Local energies for a lattice exciton on a star with four arms

The bonds ⟨ij⟩ are 1–2, 1–3, 1–4, 1–5. An electron hops with amplitude −t and a hole with −t′. They have energy U on the same site and V on bonded sites. Enclose the lowest eigenvalue E₀ for
  (a) t = 2; t′ = 2; U = −3; V = −1
  (b) t = 2; t′ = 3; U = −12; V = −1
  (c) t = 1; t′ = 1; U = −8; V = −1

Bounds are rounded outwards (lower ones down, upper ones up). Percentages come from the rounded numbers as printed.

(a) Let ψ depend on the particles' sites, in the order named. No off-diagonal element is positive, so by Perron–Frobenius some ground state is nonnegative and has every symmetry. Up to the site permutations (2 3 4 5) and (2 3), the amplitudes (with their weights) are ψ₁ on [1,1] (1), ψ₂ on [1,2] (4), ψ₃ on [2,1] (4), ψ₄ on [2,2] (4), ψ₅ on [2,3] (12). The weight w counts the configurations that share an amplitude. H is symmetric for the squared norm Σ wψ², and ⟨H⟩ = Σ wψ(Hψ)/Σ wψ². On the amplitudes, H acts as
  (Hψ)₁ = −3ψ₁ − 8ψ₂ − 8ψ₃
  (Hψ)₂ = −2ψ₁ − ψ₂ − 2ψ₄ − 6ψ₅
  (Hψ)₃ = −2ψ₁ − ψ₃ − 2ψ₄ − 6ψ₅
  (Hψ)₄ = −2ψ₂ − 2ψ₃ − 3ψ₄
  (Hψ)₅ = −2ψ₂ − 2ψ₃
The row sums are −19, −11, −11, −7, −4, so E₀ ≥ −19 (Gershgorin).

For any positive ψ, the lowest level is a weighted average of the entry-by-entry ratios Hψ/ψ, as the overlap of ψ with that nonnegative ground state shows. So the least ratio is a lower bound (Barta), while ⟨H⟩ is an upper bound. ψ = (4, 2, 2, 1, 1) gives Hψ = (−44, −18, −18, −11, −8), with ratios −11, −9, −9, −11, −8. The least gives E₀ ≥ −11, and ⟨H⟩ = (−176 − 144 − 144 − 44 − 96)/(16 + 16 + 16 + 4 + 12) = −151/16 = −9.4375.

ψ = (17, 7, 7, 5, 3) gives Hψ = (−163, −69, −69, −43, −28), with ratios of about −9.59, −9.86, −9.86, −8.6, −9.33. The least gives E₀ ≥ −69/7 ≥ −9.8572, and ⟨H⟩ = (−2771 − 1932 − 1932 − 860 − 1008)/(289 + 196 + 196 + 100 + 108) = −8503/889 ≤ −9.5646.

ψ = (80, 33, 33, 20, 14) gives Hψ = (−768, −317, −317, −192, −132), with ratios of about −9.6, −9.61, −9.61, −9.6, −9.43. The least gives E₀ ≥ −317/33 ≥ −9.6061, and ⟨H⟩ = (−61440 − 41844 − 41844 − 15360 − 22176)/(6400 + 4356 + 4356 + 1600 + 2352) ≤ −9.5816.

Hence −9.6061 ≤ E₀ ≤ −9.5816, a gap of 0.37% of the trial energy's depth below the best unsymmetrized configuration (at −3). Numerically (uncertified) E₀ ≈ −9.5819, so the lower bound has 99% of the slack.

(b) Now
  (Hψ)₁ = −12ψ₁ − 12ψ₂ − 8ψ₃
  (Hψ)₂ = −3ψ₁ − ψ₂ − 2ψ₄ − 6ψ₅
  (Hψ)₃ = −2ψ₁ − ψ₃ − 3ψ₄ − 9ψ₅
  (Hψ)₄ = −2ψ₂ − 3ψ₃ − 12ψ₄
  (Hψ)₅ = −2ψ₂ − 3ψ₃
The row sums are −32, −12, −15, −17, −5, so E₀ ≥ −32.

ψ = (6, 2, 2, 2, 1) gives Hψ = (−112, −30, −29, −34, −10), with ratios of about −18.67, −15, −14.5, −17, −10. The least gives E₀ ≥ −56/3 ≥ −18.6667, and ⟨H⟩ = (−672 − 240 − 232 − 272 − 120)/(36 + 16 + 16 + 16 + 12) = −16.

ψ = (12, 3, 3, 3, 1) gives Hψ = (−204, −51, −45, −51, −15), with ratios −17, −17, −15, −17, −15. The least gives E₀ ≥ −17, and ⟨H⟩ = (−2448 − 612 − 540 − 612 − 180)/(144 + 36 + 36 + 36 + 12) = −183/11 ≤ −16.6363.

ψ = (68, 17, 15, 17, 5) gives Hψ = (−1140, −285, −247, −283, −79), with ratios of about −16.76, −16.76, −16.47, −16.65, −15.8. The least gives E₀ ≥ −285/17 ≥ −16.7648, and ⟨H⟩ = (−77520 − 19380 − 14820 − 19244 − 4740)/(4624 + 1156 + 900 + 1156 + 300) ≤ −16.6794.

Hence −16.7648 ≤ E₀ ≤ −16.6794, a gap of 1.8% of the trial energy's depth below the best unsymmetrized configuration (at −12). Numerically E₀ ≈ −16.6828, so the lower bound has 96% of the slack.

(c) Now
  (Hψ)₁ = −8ψ₁ − 4ψ₂ − 4ψ₃
  (Hψ)₂ = −ψ₁ − ψ₂ − ψ₄ − 3ψ₅
  (Hψ)₃ = −ψ₁ − ψ₃ − ψ₄ − 3ψ₅
  (Hψ)₄ = −ψ₂ − ψ₃ − 8ψ₄
  (Hψ)₅ = −ψ₂ − ψ₃
The row sums are −16, −6, −6, −10, −2, so E₀ ≥ −16.

ψ = (4, 1, 1, 1, 1) gives Hψ = (−40, −9, −9, −10, −2), with ratios −10, −9, −9, −10, −2. The least gives E₀ ≥ −10, and ⟨H⟩ = (−160 − 36 − 36 − 40 − 24)/(16 + 4 + 4 + 4 + 12) = −37/5 = −7.4.

ψ = (17, 3, 3, 5, 1) gives Hψ = (−160, −28, −28, −46, −6), with ratios of about −9.41, −9.33, −9.33, −9.2, −6. The least gives E₀ ≥ −160/17 ≥ −9.4118, and ⟨H⟩ = (−2720 − 336 − 336 − 920 − 72)/(289 + 36 + 36 + 100 + 12) = −4384/473 ≤ −9.2684.

ψ = (79, 13, 13, 20, 3) gives Hψ = (−736, −121, −121, −186, −26), with ratios of about −9.32, −9.31, −9.31, −9.3, −8.67. The least gives E₀ ≥ −736/79 ≥ −9.3165, and ⟨H⟩ = (−58144 − 6292 − 6292 − 14880 − 936)/(6241 + 676 + 676 + 1600 + 108) ≤ −9.3048.

Hence −9.3165 ≤ E₀ ≤ −9.3048, a gap of 0.90% of the trial energy's depth below the best unsymmetrized configuration (at −8). Numerically E₀ ≈ −9.3054, so the lower bound has 95% of the slack.